Ising frustrated two-leg ladder, with J₁, J₂, J₃, J₄, J₅ and h

Each cell of an infinite frustrated two-leg ladder has spins a and b, each ±1. A prime marks a spin of the previous cell, and a double prime one of the cell before that. The energy is the sum over cells of w = J₁ab + J₂(aa′ + bb′) + J₃(ab′ + ba′) + J₄(ab″ + ba″) + J₅(aba′ + abb′ + aa′b′ + ba′b′) − h(a + b). Bound the least energy per cell, E₀, over all sequences, for (J₁, J₂, J₃, J₄, J₅, h) = (3, 4, 1, −1, 2, 6), (7, 8, 8, 6, −7, 6) and (1, 2, −1, 2, −1, 6).

Write a cell (a, b) as U = ++, X = +−, Y = −+ or D = −−. A sequence is a walk v → v′ on 16 states, the last two cells, and w(x) is the cost of appending x. For any function u, u(v′) − u(v) telescopes, so E₀ ≥ min [w + u(v′) − u(v)] over all steps. Any cycle's mean cost is an upper bound, and the best u reaches the minimum mean cycle.

For (3, 4, 1, −1, 2, 6), no step is cheaper than appending U to UD, so E₀ ≥ 3 − 8 − 2 − 2 − 12 = −21. Howard's policy iteration chooses one step p from each state, at first the cheapest. It keeps the best cycle, reroutes the states that miss it, and solves u(v) = w − (cycle mean) + u(v′) along p. The next round takes the steps of least w + u(v′). The table gives each round's p, after rerouting, and its u.

v | w(U) | w(X) | w(Y) | w(D) | p₁ | u₁
UU | 7 | −7 | −7 | 7 | X | 5
UX | −15 | 3 | −9 | 21 | U | 0
UY | −15 | −9 | 3 | 21 | U | 0
UD | −21 | 1 | 1 | 19 | U | −4
XU | 9 | −5 | −9 | 5 | Y | 3
XX | −13 | 5 | −11 | 19 | U | 2
XY | −13 | −7 | 1 | 19 | U | 2
XD | −19 | 3 | −1 | 17 | U | −2
YU | 9 | −9 | −5 | 5 | X | 3
YX | −13 | 1 | −7 | 19 | U | 2
YY | −13 | −11 | 5 | 19 | U | 2
YD | −19 | −1 | 3 | 17 | U | −2
DU | 11 | −7 | −7 | 3 | X | 5
DX | −11 | 3 | −9 | 17 | U | 4
DY | −11 | −9 | 3 | 17 | U | 4
DD | −17 | 1 | 1 | 15 | U | 0

Round 1: repeating (UYUX) gives E₀ ≤ −12. Take u = u₁. Then no excess Δ = w + u(v′) − u(v) + 12 is negative:

v | u | Δ(U) | Δ(X) | Δ(Y) | Δ(D)
UU | 5 | 19 | 0 | 0 | 10
UX | 0 | 0 | 17 | 5 | 31
UY | 0 | 0 | 5 | 17 | 31
UD | −4 | 0 | 21 | 21 | 35
XU | 3 | 23 | 4 | 0 | 10
XX | 2 | 0 | 17 | 1 | 27
XY | 2 | 0 | 5 | 13 | 27
XD | −2 | 0 | 21 | 17 | 31
YU | 3 | 23 | 0 | 4 | 10
YX | 2 | 0 | 13 | 5 | 27
YY | 2 | 0 | 1 | 17 | 27
YD | −2 | 0 | 17 | 21 | 31
DU | 5 | 23 | 0 | 0 | 6
DX | 4 | 0 | 13 | 1 | 23
DY | 4 | 0 | 1 | 13 | 23
DD | 0 | 0 | 17 | 17 | 27

Δ vanishes along UY → YU → UX → XU → UY, which repeats (UXUY), so E₀ = 2J₄ − 2J₅ − h = −12. No other cycle ties. A cheapest fault, …(UXUY) UY (UXUY)…, pays 4 on YU → UY. Now vary h ≥ 0 alone. As E₀ is concave, certificates at the crossings and limits (not shown) prove the whole table.

a ground state | E₀ | range
(UD) | −9 | 0 ≤ h ≤ 3
(UXUY) | −6 − h | 3 ≤ h ≤ 25
(U) | 19 − 2h | h ≥ 25

For (7, 8, 8, 6, −7, 6), no step is cheaper than appending U to DD, so E₀ ≥ 7 − 16 − 16 − 12 − 12 = −49.

v | w(U) | w(X) | w(Y) | w(D) | p₁ | u₁ | p₂ | u₂
UU | 11 | 7 | 7 | −25 | D | 0 | D | 0
UX | 21 | −7 | −7 | −7 | D | 6 | D | 6
UY | 21 | −7 | −7 | −7 | D | 6 | D | 6
UD | −25 | −21 | −21 | 67 | U | 4 | U | 4
XU | −1 | −5 | 19 | −13 | D | 12 | D | 12
XX | 9 | −19 | 5 | 5 | D | 18 | D | 18
XY | 9 | −19 | 5 | 5 | D | 18 | D | 18
XD | −37 | −33 | −9 | 79 | U | −8 | U | −8
YU | −1 | 19 | −5 | −13 | D | 12 | D | 12
YX | 9 | 5 | −19 | 5 | Y | 20 | D | 18
YY | 9 | 5 | −19 | 5 | D | 18 | D | 18
YD | −37 | −9 | −33 | 79 | U | −8 | U | −8
DU | −13 | 7 | 7 | −1 | U | 8 | U | 8
DX | −3 | −7 | −7 | 17 | X | 32 | U | 30
DY | −3 | −7 | −7 | 17 | X | 34 | U | 30
DD | −49 | −21 | −21 | 91 | U | −20 | U | −20

Gaps are relative to the full range of the energy per cell, from the minimum to the maximum mean cycle, 112.
Round 1: repeating (DUU) gives E₀ ≤ −21. A worst step, DY → YU, gives E₀ ≥ −3 + 12 − 34 = −25, a gap of 3.6%.
Round 2: repeating (DUU) gives E₀ ≤ −21. Take u = u₂. Then no excess Δ = w + u(v′) − u(v) + 21 is negative:

v | u | Δ(U) | Δ(X) | Δ(Y) | Δ(D)
UU | 0 | 32 | 34 | 34 | 0
UX | 6 | 48 | 26 | 26 | 0
UY | 6 | 48 | 26 | 26 | 0
UD | 4 | 0 | 26 | 26 | 64
XU | 12 | 8 | 10 | 34 | 0
XX | 18 | 24 | 2 | 26 | 0
XY | 18 | 24 | 2 | 26 | 0
XD | −8 | 0 | 26 | 50 | 88
YU | 12 | 8 | 34 | 10 | 0
YX | 18 | 24 | 26 | 2 | 0
YY | 18 | 24 | 26 | 2 | 0
YD | −8 | 0 | 50 | 26 | 88
DU | 8 | 0 | 26 | 26 | 16
DX | 30 | 0 | 2 | 2 | 0
DY | 30 | 0 | 2 | 2 | 0
DD | −20 | 0 | 50 | 50 | 112

Δ vanishes along UD → DU → UU → UD, which repeats (UUD), so E₀ = (3J₁ − 2J₂ − 2J₃ − 2J₄ + 4J₅ − 2h)/3 = −21. No other cycle ties. A cheapest fault, …(UUD) UD (UUD)…, pays 16 on DU → UD. Now vary J₅ alone.

a ground state | E₀ | range
(U) | 39 + 4J₅ | J₅ ≤ −19
(UUD) | (4J₅ − 35)/3 | −19 ≤ J₅ ≤ −11/2
(X) | −19 | −11/2 ≤ J₅ ≤ 13/2
(UX) | −6 − 2J₅ | 13/2 ≤ J₅ ≤ 69/2
(D) | 63 − 4J₅ | J₅ ≥ 69/2

For (1, 2, −1, 2, −1, 6), no step is cheaper than appending U to DU, so E₀ ≥ 1 + 4 − 2 − 4 − 4 − 12 = −17.

v | w(U) | w(X) | w(Y) | w(D) | p₁ | u₁ | p₂ | u₂
UU | −9 | 1 | 1 | 7 | X | 16 | X | 16
UX | −5 | 5 | −7 | 7 | Y | 4 | Y | 4
UY | −5 | −7 | 5 | 7 | X | 4 | X | 4
UD | −9 | −3 | −3 | 15 | X | 12 | X | 12
XU | −13 | −3 | 5 | 11 | X | 12 | X | 12
XX | −9 | 1 | −3 | 11 | Y | 8 | Y | 8
XY | −9 | −11 | 9 | 11 | X | 0 | X | 0
XD | −13 | −7 | 1 | 19 | X | 8 | X | 8
YU | −13 | 5 | −3 | 11 | Y | 12 | Y | 12
YX | −9 | 9 | −11 | 11 | Y | 0 | Y | 0
YY | −9 | −3 | 1 | 11 | X | 8 | X | 8
YD | −13 | 1 | −7 | 19 | Y | 8 | Y | 8
DU | −17 | 1 | 1 | 15 | U | 10 | U | 10
DX | −13 | 5 | −7 | 15 | Y | 4 | Y | 4
DY | −13 | −7 | 5 | 15 | X | 4 | X | 4
DD | −17 | −3 | −3 | 23 | X | 12 | U | 4

Gaps are relative to the full range, 34.
Round 1: repeating (XY) gives E₀ ≤ −11. The worst step, DD → DU, gives E₀ ≥ −17 + 10 − 12 = −19, a gap of 24%.
Round 2: repeating (XY) gives E₀ ≤ −11. Take u = u₂. Then no excess Δ = w + u(v′) − u(v) + 11 is negative:

v | u | Δ(U) | Δ(X) | Δ(Y) | Δ(D)
UU | 16 | 2 | 0 | 0 | 14
UX | 4 | 14 | 20 | 0 | 22
UY | 4 | 14 | 0 | 20 | 22
UD | 12 | 0 | 0 | 0 | 18
XU | 12 | 2 | 0 | 8 | 22
XX | 8 | 6 | 12 | 0 | 22
XY | 0 | 14 | 0 | 28 | 30
XD | 8 | 0 | 0 | 8 | 26
YU | 12 | 2 | 8 | 0 | 22
YX | 0 | 14 | 28 | 0 | 30
YY | 8 | 6 | 0 | 12 | 22
YD | 8 | 0 | 8 | 0 | 26
DU | 10 | 0 | 6 | 6 | 28
DX | 4 | 6 | 20 | 0 | 30
DY | 4 | 6 | 0 | 20 | 30
DD | 4 | 0 | 8 | 8 | 34

Δ vanishes along XY → YX → XY, which repeats (XY), so E₀ = 2J₃ − J₁ − 2J₂ − 2J₄ = −11. No other cycle ties. A cheapest fault, …(XY) UYXY (XY)…, pays 14 on XY → YU. Now vary J₃ alone.

a ground state | E₀ | range
(XY) | 2J₃ − 9 | J₃ ≤ 3/4
(UUD) | (−21 − 2J₃)/3 | 3/4 ≤ J₃ ≤ 9/2
(X) | −1 − 2J₃ | J₃ ≥ 9/2